Casimir inequalities for the spin-1 Heisenberg chain of corner-sharing triangular bipyramids

Each cell n ∈ ℤ has spins aₙ, bₙ, cₙ and dₙ of length 1 (ħ = 1), and

H = Σₙ [aₙ·bₙ + aₙ·cₙ + aₙ·dₙ + bₙ·aₙ₊₁ + cₙ·aₙ₊₁ + dₙ·aₙ₊₁ + 2 (bₙ·cₙ + bₙ·dₙ + cₙ·dₙ)].

Bound the ground-state energy per cell, e, in exact rationals by adding angular momenta.

Bounds are rounded outwards (lower ones down, upper ones up). The gap and percentages come from the printed bounds, and the one after “at most” is rounded up.

Averaged over n, let x = ⟨aₙ·bₙ + aₙ·cₙ + aₙ·dₙ + bₙ·aₙ₊₁ + cₙ·aₙ₊₁ + dₙ·aₙ₊₁⟩/6 and y = ⟨bₙ·cₙ + bₙ·dₙ + cₙ·dₙ⟩/3, so that e = 6x + 6y. A block here is two groups of spins, with one coupling inside each and one between them. The pairs in a group of total length A add up to [A(A + 1) − Σs(s + 1)]/2, and groups of lengths A ≥ B have a scalar product in [−B(A + 1), AB]. A block's lowest level, averaged over its images under the lattice's symmetries, is a linear inequality on the means, and a linear program combines these.

Single bonds give x ≥ −2 and y ≥ −2, so e ≥ −12 − 12 = −24.

Blocks of three spins:
- (a₁ + b₁ + c₁)² ≥ 0 puts its three pairs' sum at or above (0 − 3×2)/2, so 2x + y ≥ −3 (the last optimum had −6).
- (b₁ + c₁ + d₁)² ≥ 0 puts its three pairs' sum at or above (0 − 3×2)/2, so y ≥ −1 (was −2).
Then e = 3(2x + y) + 3y ≥ −9 − 3 = −12. An optimal point is x = −1, y = −1.

Blocks of four spins:
- (a₁ + b₁ + c₁ + d₁)² ≥ 0 puts its six pairs' sum at or above (0 − 4×2)/2, so x + y ≥ −4/3 (was −2).
Then e = 6(x + y) ≥ −8. An optimal point is x = −2/3, y = −2/3.

Blocks of five spins:
- With b₁ + c₁ + d₁ of length 0, 1, 2 or 3, 2 (a₁ + a₂)·(b₁ + c₁ + d₁) + 3 (b₁·c₁ + b₁·d₁ + c₁·d₁) is at least 0 − 9 = −9, −6 − 6 = −12, −12 + 0 = −12 or −16 + 9 = −7, so 4x + 3y ≥ −4 (was −14/3).
- With b₁ + c₁ + d₁ of length 0, 1, 2 or 3, (a₁ + a₂)·(b₁ + c₁ + d₁) + 3 (b₁·c₁ + b₁·d₁ + c₁·d₁) is at least 0 − 9 = −9, −3 − 6 = −9, −6 + 0 = −6 or −8 + 9 = 1, so 2x + 3y ≥ −3 (was −10/3).
Then e = (4x + 3y) + (2x + 3y) ≥ −4 − 3 = −7. An optimal point is x = −1/2, y = −2/3. Such blocks of six gain nothing in x and y alone.

All two-group blocks of up to six among seven consecutive spins (ordered a₁, b₁, c₁, d₁, a₂, …), with 7 unknowns, stay at −7.

From above, take products of blocks in which two groups at full length are coupled to their least total spin. The projection theorem gives the moments, and a bond between blocks has their product. Periods of 1 and 2 cells were searched.
- Single spins, repeated every cell: point a₁, c₁ up and b₁, d₁ down. Then x = (−4×1 + 2×1)/6 = −1/3 and y = (−2×1 + 1)/3 = −1/3, so e ≤ −4.
- Pairs, repeated every cell: couple c₁ with d₁ to a singlet, so that ⟨c₁·d₁⟩ = −2; point a₁ up and b₁ down. Then x = (−2×1 + 4×0)/6 = −1/3 and y = (2×0 − 2)/3 = −2/3, so e ≤ −6.
- Up to four spins, repeated every two cells: couple b₁ with c₁ to a singlet, so that ⟨b₁·c₁⟩ = −2; likewise c₂ with d₂; couple d₁ + b₂ (spin 2) with a₂ to total spin 1, pointing down, so that, for example, ⟨d₁·a₂⟩ = −3/2, ⟨dᶻ₁⟩ = −3/4 and ⟨aᶻ₂⟩ = 1/2; point a₁ up. Then x = (8×0 − 2×3/2 − 2×3/4)/12 = −3/8 and y = (−2×2 + 4×0)/6 = −2/3, so e ≤ −25/4 = −6.25.

Numerically, locally translation-invariant density matrices on 7 spins certify e ≥ −7.00001 (0.3 s for the best cluster tried), and a matrix-product state of bond dimension 32 certifies e ≤ −6.802 (2 s). The gap between the rational bounds −7 and −25/4 is 0.750, about 11% of |e| ≈ 6.802. By the numerical bounds, the rational lower bound's own error is at most 27% of that gap.

The matrix-product state has x = −0.46716 and y = −0.66667 (uncertified). Its excess over −7, which includes its own error, is the sum of each inequality's slack times its multiplier:

inequality | slack | multiplier | product
4x + 3y ≥ −4 | 0.13135 | 1 | 0.1314
2x + 3y ≥ −3 | 0.06567 | 1 | 0.0657

These products, from the rounded means, add up to 0.1971.

With coupling J on the y bonds, e = 6x + 3Jy. Other blocks then matter too:
- a₂·(b₁ + c₁ + d₁ + b₂ + c₂) ≥ −1×(5 + 1), so x ≥ −6/5.
- With b₁ + c₁ + d₁ of length 0, 1, 2 or 3, 3 a₁·(b₁ + c₁ + d₁) + b₁·c₁ + b₁·d₁ + c₁·d₁ is at least 0 − 3 = −3, −6 − 2 = −8, −9 + 0 = −9 or −12 + 3 = −9, so 3x + y ≥ −3.

J | optimal x, y | e ≥
0 to 2/3 | −6/5, 3/5 | −36/5 + (9/5)J
2/3 to 3/2 | −1, 0 | −6
3/2 to 3 | −1/2, −2/3 | −3 − 2J
3 to 4 | 0, −1 | −3J